Extinction rate of a population with dormancy

Each site of an infinite chain is empty (0) or holds a particle (active, A, or dormant, D). Strings of adjacent sites change as follows:
A → 0 at rate 1
A → D at rate 0.5
D → A at rate 1.5
A0 → AA and 0A → AA at rate 0.5 each
Bound the gap α above the empty state: the supremum of the rates at which the mean particle number decays exponentially from every finite start.

Bounds are rounded outwards (lower ones down, upper ones up). The percentage width comes from the printed bounds.

Let [w] count the occurrences of a pattern w, with * for any site, and let a prime denote the expected rate of change. Empty sites can be eliminated, as in [A0] = [A] − [AA] − [AD]. Then
[A]′ = −0.5[A] + 1.5[D] − [AA] − 0.5[AD] − 0.5[DA]
[D]′ = 0.5[A] − 1.5[D]
[AA]′ = [A] − 4[AA] + [AD] + [DA] + [A*A] − [AAA] − [ADA]
[AD]′ = 0.5[AA] − 3[AD] + 1.5[DD] + 0.5[A*D] − 0.5[AAD] − 0.5[ADD]
[DA]′ = 0.5[AA] − 3[DA] + 1.5[DD] + 0.5[D*A] − 0.5[DAA] − 0.5[DDA]
[DD]′ = 0.5[AD] + 0.5[DA] − 3[DD]

Lower bounds. These equations need not close. It is enough to find a combination F, at least a multiple of the particle number, with F′ ≤ −γF in every finite configuration; then α ≥ γ.
- F = [A] + [D] has F′ = −[AA] − 0.5[AD] − 0.5[DA]. On the configurations A, D, AA, AD, DA, DD, −F′/F is 0, 0, 0.50, 0.25, 0.25, 0. In general −F′ = [AA] + 0.5[AD] + 0.5[DA] ≥ 0, which does not show decay.
- F = 82[A] + 100[D] − 31[AA] − 33[AD] − 33[DA] − 36[DD] = 51[A] + 64[D] + 31[0A] + 34[0D] + [AD] + 2[D0] has F′ = −22[A] − 27[D] + 9[AA] + 9[AD] + 9[DA] + 9[DD] − 31[A*A] − 16.5[A*D] + 31[AAA] + 16.5[AAD] + 31[ADA] + 16.5[ADD] − 16.5[D*A] + 16.5[DAA] + 16.5[DDA]. On the configurations A, D, AA, AD, DA, DD, −F′/F is 0.27, 0.27, 0.26, 0.27, 0.27, 0.27. In general −F′ − 0.25F = 2[D] + 0.75[0A] + 0.75[A0] + 0.25[AA] + 31[A0A] + 16.5[A0D] + 16.5[D0A] ≥ 0, so α ≥ 0.25.

Upper bounds. Ending the process once its particles span more than 2 sites only speeds the decay. The shapes A, D, AA, AD, DA, DD then have the generator G = [[−2.5,0.5,1,0,0,0], [1.5,−1.5,0,0,0,0], [2,0,−4,0.5,0.5,0], [0,1,1.5,−3.5,0,0.5], [0,1,1.5,0,−3.5,0.5], [0,0,0,1.5,1.5,−3]]. The vector f = (37, 64, 38, 54, 54, 68) has −Gf = (22.5, 40.5, 24, 34, 34, 42) ≤ 0.633f, so α ≤ 0.633. Widths 1, 2, 3, 5, 7 with f optimized give 1.01, 0.624, 0.448, 0.328, 0.297 (the last in 2 s).

An F with F′ ≥ −γF likewise gives α ≤ γ. Linear programs over the patterns up to each length, verified in integers, give:
length | α ≥ | α ≤ | seconds
1 | none | 0.634 | 0.2
2 | 0.266 | 0.399 | 0.2
3 | 0.281 | 0.335 | 0.2
4 | 0.283 | 0.309 | 0.6
5 | 0.284 | 0.297 | 7

So 0.284 ≤ α ≤ 0.297, a width of 4.4% of the upper bound. Of the lengths tried, 2 is the first to prove exponential extinction.